Seven protons and seven neutrons in the 0h11/2 shell with a delta force: bounds on the lowest I = 30, T = 0 level

Seven protons and seven neutrons occupy one j = 11/2 orbit, a finite basis of 24 states. In MeV,
H = −2 n₀ − 1.02 n₁ − 0.49 n₂ − 0.42 n₃ − 0.26 n₄ − 0.32 n₅ − 0.16 n₆ − 0.3 n₇ − 0.11 n₈ − 0.35 n₉ − 0.06 n₁₀ − 0.66 n₁₁,
where n_J counts the pairs of angular momentum J = 0, …, 11 (isospin 1 for even J, 0 for odd). The pair energies are those of an attractive contact force, scaled and rounded. Bound E, the lowest of the six levels with total spin I = 30 and isospin T = 0.

Bounds are rounded outwards (lower ones down, upper ones up), and the certificate's collected terms down. Gaps and percentages come from the printed numbers.

⟨H⟩ depends only on the mean n_J ≥ 0, so minimizing it under any conditions that every state obeys bounds E from below. There are 14·13/2 = 91 pairs, so E ≥ 91·(−2) = −182. Written as a sum over pairs, T² fixes Y = n₀ + n₂ + n₄ + n₆ + n₈ + n₁₀ at T(T + 1)/2 + 3·14·12/8 = 63. Likewise I² fixes X = 2 n₁ + 6 n₂ + 12 n₃ + 20 n₄ + 30 n₅ + 42 n₆ + 56 n₇ + 72 n₈ + 90 n₉ + 110 n₁₀ + 132 n₁₁ at I(I + 1) + 14·12·j(j + 1) = 930 + 6006 = 6936. These sum rules give −87.34, at n₀ = 369/11, n₁₀ = 324/11 and n₁₁ = 28.

The square of the rank-k multipole operator (k = 2, …, 11) can't be negative. Recoupled into pairs, it is G_k = 14 + 2 Σ R_k(J) n_J ≥ 0, with R_k(J) = −12(−1)^J{11/2 11/2 J; 11/2 11/2 k} (a 6j symbol). The isovector one (k ≥ 1) is G′_k = 42 + 2 (Σ_(J even) − 3 Σ_(J odd)) R_k(J) n_J ≥ 0. The ten holes form pairs too. In a channel of w = 2J + 1 (singlet) or 3(2J + 1) (triplet) states, reordering the operators counts h_J = n_J + w(1 − 2·14/24) ≥ 0 of them, so n₀ ≥ 1/2, n₁ ≥ 1/2, n₂ ≥ 5/2, n₃ ≥ 7/6, n₄ ≥ 9/2, n₅ ≥ 11/6, n₆ ≥ 13/2, n₇ ≥ 5/2, n₈ ≥ 17/2, n₉ ≥ 19/6, n₁₀ ≥ 21/2 and n₁₁ ≥ 23/6. The SO(5) quasi-spin Casimir gives n₀ = [(14 − v)(16 − v)/4 + t(t + 1)]/12 at seniority v and reduced isospin t. State counting allows (v, t) = (8, 1) and (10, 0), with n₀ = 7/6 and 1/2, so n₀ ≤ 7/6.

Of these 34 inequalities the minimum violates 21. Each step imposes the violated one that raises the bound most. Only the closest runners-up are named, and bounds come from the unrounded minima.
1. Imposing n₀ ≤ 7/6 gives E ≥ −39.25, at n₀ = 7/6, n₂ ≈ 34.25, n₁₀ ≈ 27.59 and n₁₁ = 28. In its place, G₅ (which was −69) would give −57.88, G₇ (which was −56) would give −58.97 and G₉ (which was −53) would give −59.61.
2. G₃ = 14 − (6006 n₀ + 4998 n₁ + 3198 n₂ + 1006 n₃ − 1058 n₄ − 2450 n₅ − 2730 n₆ − 1722 n₇ + 294 n₈ + 2358 n₉ + 2574 n₁₀ − 2178 n₁₁)/3003 is −28.1 there. Imposing G₃ ≥ 0 gives E ≥ −36.57, at n₀ = 7/6, n₂ ≈ 24.57, n₆ ≈ 14.80, n₁₀ ≈ 22.47 and n₁₁ = 28. In its place, G₈ (which was −19) would give −37.26, G′₃ (which was −81) would give −37.31 and n₇ ≥ 5/2 would give −37.57.
3. G′₂ = 42 + (10010 n₀ − 27510 n₁ + 7562 n₂ − 15990 n₃ + 2690 n₄ + 210 n₅ − 2590 n₆ + 13314 n₇ − 5110 n₈ + 12090 n₉ − 550 n₁₀ − 18150 n₁₁)/5005 is −30.2 there. Imposing G′₂ ≥ 0 gives E ≥ −32.62, at n₀ = 7/6, n₂ ≈ 13.31, n₄ ≈ 20.26, n₇ ≈ 4.66, n₁₀ ≈ 28.27 and n₁₁ ≈ 23.34. In its place, G′₁ (which was −136) would give −33.03.
4. G′₁ = 42 − (286 n₀ − 834 n₁ + 262 n₂ − 714 n₃ + 206 n₄ − 498 n₅ + 118 n₆ − 186 n₇ − 2 n₈ + 222 n₉ − 154 n₁₀ + 726 n₁₁)/143 is −95.9 there. Imposing G′₁ ≥ 0 gives E ≥ −28.60, at n₀ = 7/6, n₁ ≈ 3.58, n₂ ≈ 10.30, n₆ ≈ 18.81, n₇ ≈ 9.81, n₁₀ ≈ 32.72 and n₁₁ ≈ 14.61. In its place, G₁₁ (which was −12) would give −30.32.
5. Imposing n₈ ≥ 17/2 gives E ≥ −27.97, at n₀ = 7/6, n₁ ≈ 3.07, n₂ ≈ 10.01, n₆ ≈ 14.50, n₇ ≈ 10.68, n₈ = 17/2, n₁₀ ≈ 28.82 and n₁₁ ≈ 14.24. In its place, G₅ (which was −30) would give −28.00.
6. Imposing n₉ ≥ 19/6 gives E ≥ −27.44, at n₀ = 7/6, n₁ ≈ 3.40, n₂ ≈ 8.22, n₆ ≈ 17.24, n₇ ≈ 8.38, n₈ = 17/2, n₉ = 19/6, n₁₀ ≈ 27.87 and n₁₁ ≈ 13.06. In its place, G′₃ (which was −17) would give −27.53.
7. G₅ = 14 − (14586 n₀ + 8466 n₁ − 102 n₂ − 5950 n₃ − 5695 n₄ − 307 n₅ + 4953 n₆ + 4269 n₇ − 2445 n₈ − 5625 n₉ + 4851 n₁₀ − 1089 n₁₁)/7293 is −20.1 there. Imposing G₅ ≥ 0 gives E ≥ −27.05, at n₀ = 7/6, n₁ ≈ 3.77, n₂ ≈ 1.35, n₄ ≈ 17.00, n₆ ≈ 5.24, n₇ ≈ 7.73, n₈ = 17/2, n₉ = 19/6, n₁₀ ≈ 29.73 and n₁₁ ≈ 13.33. In its place, n₃ ≥ 7/6 would give −27.09.
8. G′₄ = 42 + (6006 n₀ − 12978 n₁ + 1614 n₂ + 3174 n₃ − 2593 n₄ + 7035 n₅ − 525 n₆ − 4977 n₇ + 2373 n₈ − 999 n₉ − 2871 n₁₀ − 3267 n₁₁)/3003 is −36.9 there. Imposing G′₄ ≥ 0 gives E ≥ −26.73, at n₀ = 7/6, n₁ ≈ 1.71, n₂ ≈ 5.73, n₄ ≈ 11.19, n₅ ≈ 6.07, n₆ ≈ 6.24, n₇ ≈ 3.11, n₈ = 17/2, n₉ = 19/6, n₁₀ ≈ 30.17 and n₁₁ ≈ 13.94. In its place, n₃ ≥ 7/6 would give −26.75.
9. G′₃ = 42 − (6006 n₀ − 14994 n₁ + 3198 n₂ − 3018 n₃ − 1058 n₄ + 7350 n₅ − 2730 n₆ + 5166 n₇ + 294 n₈ − 7074 n₉ + 2574 n₁₀ + 6534 n₁₁)/3003 is −18.1 there. Imposing G′₃ ≥ 0 gives E ≥ −26.37, at n₀ = 7/6, n₁ ≈ 2.11, n₂ ≈ 4.50, n₄ ≈ 10.37, n₅ ≈ 5.56, n₆ ≈ 9.21, n₇ ≈ 1.75, n₈ = 17/2, n₉ ≈ 5.63, n₁₀ ≈ 29.25 and n₁₁ ≈ 12.94. In its place, n₃ ≥ 7/6 would give −26.49.
10. Imposing n₃ ≥ 7/6 gives E ≥ −26.17, at n₀ = 7/6, n₁ ≈ 1.63, n₂ ≈ 4.77, n₃ = 7/6, n₄ ≈ 9.65, n₅ ≈ 4.34, n₆ ≈ 9.74, n₇ ≈ 2.49, n₈ = 17/2, n₉ ≈ 5.42, n₁₀ ≈ 29.17 and n₁₁ ≈ 12.96. In its place, G₄ (which was −8.1) would give −26.32.
11. G₄ = 14 + (6006 n₀ + 4326 n₁ + 1614 n₂ − 1058 n₃ − 2593 n₄ − 2345 n₅ − 525 n₆ + 1659 n₇ + 2373 n₈ + 333 n₉ − 2871 n₁₀ + 1089 n₁₁)/3003 is −7.08 there. Imposing G₄ ≥ 0 gives E ≥ −26.12, at n₀ = 7/6, n₁ ≈ 1.74, n₂ ≈ 5.04, n₃ = 7/6, n₄ ≈ 8.36, n₅ ≈ 3.22, n₆ ≈ 9.34, n₇ ≈ 4.02, n₈ ≈ 11.56, n₉ ≈ 5.04, n₁₀ ≈ 27.54 and n₁₁ ≈ 12.82. In its place, n₇ ≥ 5/2 would give −26.17.
Now all 34 hold, and n₈ ≥ 17/2 and n₉ ≥ 19/6 are no longer tight. For a certificate, subtract the conditions with rounded multipliers, collect terms, and give all 91 pairs the lowest coefficient:
H ≥ H − 1.317 (7/6 − n₀) − 0.1359 G₃ − 0.06047 G′₂ − 0.05305 G′₁ − 0.04352 G₅ − 0.02244 G′₄ − 0.0195 G′₃ − 0.1686 h₃ − 0.007123 G₄ − 0.3799 (Y − 63) − 0.003991 (X − 6936)
≥ 41.1345 − 0.7391 n₀ − 0.7390 n₁ − 0.7391 n₂ − 0.7390 n₃ − 0.7391 n₄ − 0.7391 n₅ − 0.7391 n₆ − 0.7391 n₇ − 0.7390 n₈ − 0.7391 n₉ − 0.7390 n₁₀ − 0.7390 n₁₁
≥ 41.1345 − 91·0.7391 ≥ −26.13. The unrounded certificate, which isn't printed, proves the stronger −26.12.
Leaving out one group at a time, the linear program falls to −29.53 without the G′_k, to −28.28 without seniority, to −28.26 without the odd-rank G_k, to −26.32 without the hole pairs and to −26.17 without the even-rank G_k.

Trial states in this sector bound E from above. One of greatest G₂, with n_J ≈ 0.55, 0.65, 3.61, 1.76, 6.85, 3.07, 11.13, 4.67, 16.55, 6.86, 24.30, 11.00, gives E ≤ −23.16. The best I = 30, T = 0 vector in 36 determinants (40 ms), with n_J ≈ 1.15, 0.63, 3.30, 1.77, 6.47, 3.17, 10.56, 4.83, 16.55, 7.33, 24.97, 10.29, gives E ≤ −23.80. The best vector's excess of 2.33 MeV over −26.13 comes from the certificate's terms (multiplier times value in the unrounded state), led by 0.06047·11.9 for G′₂ (31%), 0.05305·8.95 for G′₁ (20%), 0.1359·2.47 for G₃ (14%), 0.02244·12.8 for G′₄ (12%) and 0.0195·8.78 for G′₃ (7%). The other 16% is rounding and smaller terms.

For O of the form a†a†a† (T1) or a†a†a (T2), the three-body terms of O†O + OO† ≥ 0 cancel, which leaves 61 matrix conditions on the n_J, of size ≤ 12. Step 11 violates 23, above all T2 at rank 5/2 and isospin 1/2. That one implies −2 n₀ − 6 n₁ + 12 n₂ + 20 n₃ + 5 n₄ + 3 n₅ − 6 n₆ + n₇ + 55 n₈ + 26 n₉ − 48 n₁₀ + 16 n₁₁ ≥ 0, where step 11 has −279, and this cut alone gives −26.06. With all 61, a minimum (uncertified) has n_J ≈ 1.17, 1.15, 3.76, 1.58, 6.94, 2.87, 10.34, 4.34, 15.78, 6.70, 25.01, 11.36.
conditions | E ≥ | gap | time
sum rules | −87.34 | 3275% | <1 ms
linear program | −26.12 | 120% | 6 ms
+ T1 | −25.95 | 111% | 30 ms
+ T2 | −24.78 | 51% | 0.1 s
Gaps to the upper bound are shares of the 1.94 MeV spread of the pair energies. So −24.78 ≤ E ≤ −23.80 MeV, with the lower bound from the T2 row, whose own certificate isn't printed.

Adding ⟨H⟩ ≤ −23.8 and extremizing each n_J encloses its mean in the true lowest state.
J | linear program | + T1, T2
0 | 0.50 to 1.17 | 0.50 to 1.17
1 | 0.50 to 2.95 | 0.50 to 1.50
2 | 2.50 to 7.51 | 2.50 to 4.95
3 | 1.16 to 4.85 | 1.16 to 2.85
4 | 4.50 to 12.42 | 4.98 to 8.67
5 | 1.83 to 7.28 | 2.21 to 4.20
6 | 6.50 to 17.76 | 9.44 to 12.72
7 | 2.50 to 9.09 | 3.74 to 6.17
8 | 10.56 to 26.13 | 15.11 to 19.93
9 | 3.32 to 11.85 | 6.12 to 8.61
10 | 19.59 to 28.92 | 22.28 to 25.85
11 | 8.68 to 12.87 | 9.81 to 11.42